A Delsarte–Yudin test of the harmonic frame {0, 1, 3, 7} modulo 15 as a ground state of 1/(r² + 1)² on ℂP³

N = 15 pure states of a system with 4 levels act as classical particles. Unit vectors x and y have the distance r = √(1 − |⟨x,y⟩|²). The energy E sums 1/(r² + 1)² over all 105 pairs, and E₀ is its minimum. The candidate is the states with amplitudes ω^(ja)/√4, where ω = exp(2πi/15), a runs over 0, 1, 3, 7, and j = 0, …, 14.

Bounds are rounded outwards (lower ones down, upper ones up). Unlike other decimals, differences from a bound (also as percentages) use its printed value.

Among the a, the differences 1, 2, …, 7 modulo 15 occur 1, 1, 1, 1, 0, 1, 1 times. So |Σ ω^(ja)|² = 4, 4, 1, 4, 4, 1, 4 for j = 1, …, 7, and dividing by 16 gives the squared overlaps.

With t = |⟨x,y⟩|², a pair has f(t) = 1/(2 − t)². The zonal polynomials of ℂP³ are P₁ = (4t − 1)/3, P₂ = (15t² − 10t + 1)/6, P₃ = (56t³ − 63t² + 18t − 1)/10, … Decimals are calculated from unrounded values, and then rounded.
t | partners n | f | P₁ | P₂ | P₃
1/16 | 4 | 256/961 | −1/4 | 37/512 | −11/1024
1/4 | 10 | 16/49 | 0 | −3/32 | 7/160
So E/N = ½ Σ n f = 101968/47089. The candidate's structure factors S_k = 1 + Σ n P_k are S₁ = 0, S₂ = 45/128, S₃ = 357/256, so it's a 1-design. Any configuration's S_k are sums of squares, and for h = Σ c_k P_k,
2E/N = 15c₀ − h(1) + Σ n (f − h) + Σ_(k≥1) c_k S_k.
A bound needs h ≤ f and c₁, c₂, … ≥ 0.

Interpolating f at its own 1/16, 1/16, 1/4, 1/4 gives Newton coefficients 256/961, 8192/29791, 0.244117, 0.189201, and h = 0.339528 + 0.335737 P₁ + 0.154407 P₂ + 0.0337858 P₃. It proves E₀/N ≥ 2.1147, and misses the candidate by (c₂S₂ + c₃S₃)/2 ≈ 0.0507.

With S₁ = 0 the 14 partners have the mean t = 11/56, so Jensen's inequality suggests a tangent there. At t = 11/56, f = 3136/10201 and f′ = 0.340902, so the tangent is h = 0.325683 + 0.255677 P₁. The slack f − h = (3136/1030301)(t − 11/56)²(325 − 112t)/(2 − t)² is nonnegative on [0, 1). Hence E₀/N ≥ (15c₀ − h(1))/2 ≈ (15 × 0.325683 − 0.58136)/2, and
2.1519 ≤ E₀/N ≤ 2.1655.

These bounds differ by 0.0136, which is 6.1% of the 0.222 saved over random positions. Of the slack, 68.6% comes from t = 1/16 and 31.4% from t = 1/4. The candidate is not a ground state: numerical descent reaches a verified E/N ≤ 2.1535, which is below the candidate's E/N by 0.0119, or 88% of the gap. So 2.1519 ≤ E₀/N ≤ 2.1535.